Two-electron density-matrix bounds for triplet GeC, (8e, 8o)

The bond length is set to 1.80 Å. H is the Coulomb Hamiltonian of 8 electrons in the 8 natural orbitals of a ³B₁ CASSCF/def2-TZVP solution, with 15 inner orbitals (8 a₁, 1 a₂, 3 b₁, 3 b₂) kept full. This finite model is defined by its integrals in double precision, and its lower bounds say nothing about the continuum.

Orbitals (C2v labels; main atomic weights):
1 (a₁): σ; Ge 4s 48%, C 2s 37%
2 (a₁): mixed σ; Ge 4s 38%, C 2s 32%
3 (b₂): π; C 2p 55%, Ge 4p 44%
4 (a₁): σ; C 2p 66%, C 2s 15%
5 (b₁): π; C 2p 69%, Ge 4p 30%
6 (b₂): π*; Ge 4p 54%, C 2p 45%
7 (b₁): π*; Ge 4p 69%, C 2p 30%
8 (a₁): σ*; Ge 4p 50%, C 2p 21%

The determinant Φ with occupations |22211000⟩ and unpaired spins up lies at −2113.0554 hartree. E is H's lowest triplet eigenvalue, in millihartree (mEh) from there, and −E will be called the correlation energy. How closely does each positivity condition bound E, and what does it forbid?

Energy bounds are rounded outwards (lower ones down, upper ones up). The gaps and percentages that follow come from the printed numbers, and are rounded down where marked ≥.

⟨H⟩ is linear in the one- and two-electron density matrices (the moments), so its minimum under conditions that every state obeys is a lower bound, here certified in interval arithmetic. The minimizing moments are called the optimum. With annihilators a, occupations n = a†a and their total N, ⟨B†B⟩ ≥ 0 for any linear combination B of monomials aa (D), a†a† (Q) or a†a (G). For aaa (T1) or a†aa (T2), the three-electron terms cancel in ⟨B†B + BB†⟩ ≥ 0. With S_z = S = 1, the sum rules are ⟨X(N↑ − 5)⟩ = ⟨X(N↓ − 3)⟩ = ⟨XS₊⟩ = 0 for X = 1 or a†a. They fix 10 ↑↑, 15 ↑↓ and 3 ↓↓ electron pairs, and 3, 15 and 10 hole pairs. The 876 distinct moments fill blocks of these sizes.
operators | A₁ | A₂ | B₁ | B₂
D, Q, ΔS_z = 0 | 24 | 8 | 16 | 16
D, Q, ΔS_z = ±1 | 8 | 4 | 8 | 8
G, ΔS_z = 0 | 48 | 16 | 32 | 32
G, ΔS_z = ±1 | 24 | 8 | 16 | 16
T1, ΔS_z = ±1/2 | 64 | 48 | 56 | 56
T1, ΔS_z = ±3/2 | 12 | 16 | 14 | 14
T2, ΔS_z = ±1/2 | 224 | 144 | 184 | 184
T2, ΔS_z = ±3/2 | 64 | 48 | 56 | 56

H couples Φ by V = 118 mEh to a function with occupations |22011200⟩ that lies Δ = 427 above it, so those two alone reach about Δ/2 − √(V² + Δ²/4) = −30. Full CI (592 ³B₁ functions) gives a state Ψ with the leading weights |22211000⟩ 0.870, |22011200⟩ 0.032, |22111100⟩ 0.018, |22110110⟩ 0.015, |21220010⟩ 0.011, |21121100⟩ 0.0094 and occupations 1.980, 1.940, 1.873, 1.015, 0.973, 0.133, 0.059, 0.027. Another triplet lies only about 5.6 mEh higher, so an optimum may resemble a mixture of states more than Ψ. Ψ proves E ≤ −104.539 and is numerically exact, so a lower bound's gap to that is its own slack. Among cheaper upper bounds, CISD (91 functions) gives −94.7, CISDT (288 functions) gives −99.1 and CISDTQ (502 functions) gives −104.25, with excitations counted by orbital occupations.

In the ladder, Pauli caps each spin orbital at one electron. An eigenvalue is the least value of a condition's mean square over B with coefficients of norm 1, and the last column has those below −10⁻⁵ of the next two conditions, at each optimum.
conditions | E ≥ | gap | gap over −E | seconds | eigenvalues
D | −3794 | 3689.461 | 3529% | 0.6 | Q −2.9, G −12
D+Pauli | −2676 | 2571.461 | 2460% | 0.5 | Q −1.0, G −4.4
DQ | −1130 | 1025.461 | 981% | 0.6 | G −2.2, T1 −0.38
DG | −150.1 | 45.561 | 44% | 0.7 | Q −0.054, T1 −0.056
DQG | −133.1 | 28.561 | 27% | 0.8 | T1 −0.031, T2 −0.036
DQG+T1 | −118.97 | 14.431 | 14% | 1.7 | T2 −0.0091
DQG+T2 | −106.454 | 1.915 | 1.8% | 10 | T1 −0.0022
DQG+T1+T2 | −106.399 | 1.860 | 1.8% | 9.3 | –

D alone lets orbital 2 [mixed σ] hold 3.80 electrons, and Pauli closes 30% of the D gap.

The D+Pauli optimum violates Q, for example on orbitals 1 [σ] and 2 [mixed σ]. Take B₁ = a†₂↑a†₂↓ and B₂ = a†₁↑a†₁↓.
rounded mean of | Ψ | D+Pauli
B₁†B₁ = (1−n₂↑)(1−n₂↓) = 1 − n₂↑ − n₂↓ + n₂↑n₂↓ | 0.010 | 0.005
B₂†B₂ = (1−n₁↑)(1−n₁↓) = 1 − n₁↑ − n₁↓ + n₁↑n₁↓ | 0.002 | −0.073
B₁†B₂ = a₂↓a₂↑a†₁↑a†₁↓ = a†₁↑a†₁↓a₂↓a₂↑ | 0.004 | −0.894
The last column's −0.073 for B₂ is already impossible, and the cross term makes it worse. For B = B₁ + B₂, ⟨B†B⟩ = 0.005 − 0.073 − 2×0.894 = −1.856, against 0.020 in Ψ. In all, Q closes 60% of the D+Pauli gap. Imposing this 2×2 block alone gives E ≥ −2607, or 4.5% of the gain from Q. All of Q on these 2 orbitals gives E ≥ −2523, or 9.9% of that gain.

The DQ optimum violates G, for example on orbitals 3 [π] and 6 [π*]. Take B₁ = a†₆↑a₃↓ and B₂ = a†₃↑a₆↓.
rounded mean of | Ψ | DQ
B₁†B₁ = n₃↓(1−n₆↑) = n₃↓ − n₃↓n₆↑ | 0.906 | −0.375
B₂†B₂ = (1−n₃↑)n₆↓ = n₆↓ − n₃↑n₆↓ | 0.037 | −0.375
B₁†B₂ = a†₃↓a₆↑a†₃↑a₆↓ = −a†₃↑a†₃↓a₆↓a₆↑ | 0.177 | 1.125
The last column's −0.375 for B₁ is already impossible, and the cross term makes it worse. For B = B₁ − B₂, ⟨B†B⟩ = −0.375 − 0.375 − 2×1.125 = −3.000, against 0.589 in Ψ. In all, G closes 97% of the DQ gap. Imposing this 2×2 block alone gives E ≥ −1082, or 4.8% of the gain from G. All of G on these 2 orbitals gives E ≥ −1058, or 7.2% of that gain.

The DG optimum violates Q, for example on orbitals 3, 5 [π] and 6, 7 [π*]. Take B₁ = a†₅↑a†₇↑ and B₂ = a†₃↑a†₆↑.
rounded mean of | Ψ | DG
B₁†B₁ = (1−n₅↑)(1−n₇↑) = 1 − n₅↑ − n₇↑ + n₅↑n₇↑ | 0.005 | −0.002
B₂†B₂ = (1−n₃↑)(1−n₆↑) = 1 − n₃↑ − n₆↑ + n₃↑n₆↑ | 0.001 | −0.004
B₁†B₂ = a₇↑a₅↑a†₃↑a†₆↑ = a†₃↑a†₆↑a₇↑a₅↑ | −0.001 | −0.010
The last column's −0.004 for B₂ is already impossible, and the cross term makes it worse. For B = B₁ + B₂, ⟨B†B⟩ = −0.002 − 0.004 − 2×0.010 = −0.026, against 0.004 in Ψ. In all, Q closes 37% of the DG gap. Imposing this 2×2 block alone gives E ≥ −149.9, or 1.2% of the gain from Q. All of Q on these 4 orbitals gives E ≥ −149.5, or 3.5% of that gain.

The DQG optimum violates T1, for example on orbitals 3 [π] and 6 [π*]. For B = a₆↑a₃↓a₃↑ (braces are anticommutators), {B†, B} = n₃↑n₃↓n₆↑ + (1−n₃↑)(1−n₃↓)(1−n₆↑) = 1 − n₃↑ − n₃↓ − n₆↑ + n₃↑n₃↓ + n₃↑n₆↑ + n₃↓n₆↑ has the mean 0.004 in Ψ, but −0.019 in that optimum. In all, T1 closes 49% of the DQG gap. Imposing this inequality alone gains next to nothing. All of T1 on these 2 orbitals gains next to nothing.

The DQG optimum violates T2, for example on orbitals 3, 5 [π] and 6, 7 [π*]. Take B₁ = a†₅↑a₃↓a₃↑ and B₂ = a†₇↑a₆↑a₃↓.
rounded mean of | Ψ | DQG
{B₁†, B₁} = n₃↑n₃↓(1−n₅↑) + (1−n₃↑)(1−n₃↓)n₅↑ = n₅↑ + n₃↑n₃↓ − n₃↑n₅↑ − n₃↓n₅↑ | 0.050 | 0.046
{B₂†, B₂} = n₃↓n₆↑(1−n₇↑) + (1−n₃↓)(1−n₆↑)n₇↑ | 0.030 | 0.008
{B₁†, B₂} = −[n₃↓ + (1−n₃↓)]a†₃↑a†₇↑a₆↑a₅↑ = −a†₃↑a†₇↑a₆↑a₅↑ | 0.031 | 0.040
In the last column the cross term's size exceeds the Cauchy–Schwarz limit √(0.046×0.008) = 0.019. For B = B₁ − B₂, ⟨B†B + BB†⟩ = 0.046 + 0.008 − 2×0.040 = −0.026, against 0.018 in Ψ. In all, T2 closes 93% of the DQG gap. Imposing this 2×2 block alone gains next to nothing. All of T2 on these 4 orbitals gives E ≥ −130.5, or 9.8% of the gain from T2.

The DQG+T1 optimum violates T2, for example on orbitals 3, 5 [π] and 6, 7 [π*]. Take B₁ = a†₆↓a₅↑a₃↑, B₂ = a†₃↓a₇↑a₆↑ and B₃ = a†₆↓a₇↑a₆↑, with {B₁†, B₂} = 0.
rounded mean of | Ψ | DQG+T1
{B₁†, B₁} = n₃↑n₅↑(1−n₆↓) + (1−n₃↑)(1−n₅↑)n₆↓ = n₆↓ + n₃↑n₅↑ − n₃↑n₆↓ − n₅↑n₆↓ | 0.9013 | 0.8894
{B₂†, B₂} = (1−n₃↓)n₆↑n₇↑ + n₃↓(1−n₆↑)(1−n₇↑) | 0.8813 | 0.6366
{B₃†, B₃} = n₆↑(1−n₆↓)n₇↑ + (1−n₆↑)n₆↓(1−n₇↑) | 0.0153 | 0.0063
{B₁†, B₃} = [(1−n₆↓) + n₆↓]a†₃↑a†₅↑a₇↑a₆↑ = a†₃↑a†₅↑a₇↑a₆↑ | −0.0590 | −0.0629
{B₂†, B₃} = −[n₆↑n₇↑ − (1−n₆↑)(1−n₇↑)]a†₆↓a₃↓ = (1 − n₆↑ − n₇↑)a†₆↓a₃↓ | 0.0635 | 0.0496
For B = B₁ − B₂ + 11B₃, the last column gives ⟨B†B + BB†⟩ = 0.8894 + 0.6366 + 121×0.0063 − 22×0.0629 − 22×0.0496 = −0.1867, against 0.9389 in Ψ. In all, T2 closes 87% of the DQG+T1 gap. Imposing this 3×3 block alone gains next to nothing. All of T2 on these 4 orbitals gives E ≥ −118.61, or 2.9% of the gain from T2.

The optima's moments, here and above, are uncertified. In this selection, n with no arrow counts both spins, and S is an orbital's spin.
rounded mean of | Ψ | DQG+T1+T2 | DQG+T1 | DQG | DQ
n₁ | 1.980 | 1.979 | 1.973 | 1.960 | 1.000
n₂ | 1.940 | 1.934 | 1.919 | 1.901 | 1.000
n₃ | 1.873 | 1.788 | 1.604 | 1.563 | 1.000
n₄ | 1.015 | 1.017 | 1.032 | 1.034 | 1.000
n₅ | 0.973 | 1.043 | 1.194 | 1.231 | 1.000
n₆ | 0.133 | 0.137 | 0.135 | 0.145 | 1.000
n₇ | 0.059 | 0.074 | 0.106 | 0.124 | 1.000
n₈ | 0.027 | 0.029 | 0.037 | 0.043 | 1.000
a†₆↑a†₆↓a₃↓a₃↑ | −0.177 | −0.165 | −0.136 | −0.139 | −1.125
a†₇↑a†₇↓a₂↓a₂↑ | −0.073 | −0.075 | −0.083 | −0.100 | −0.561
a†₆↑a†₆↓a₂↓a₂↑ | −0.049 | −0.053 | −0.069 | −0.088 | −0.601
S₄·S₅ | 0.232 | 0.213 | 0.165 | 0.151 | 0.063
S₃·S₆ | −0.015 | −0.010 | −0.009 | −0.001 | 0.812

So −106.399 ≤ E ≤ −104.539. CISD provably holds at least 94.7/133.1 ≥ 71.1% of the correlation energy by DQG, and 94.7/106.399 ≥ 89.0% by DQG+T1+T2.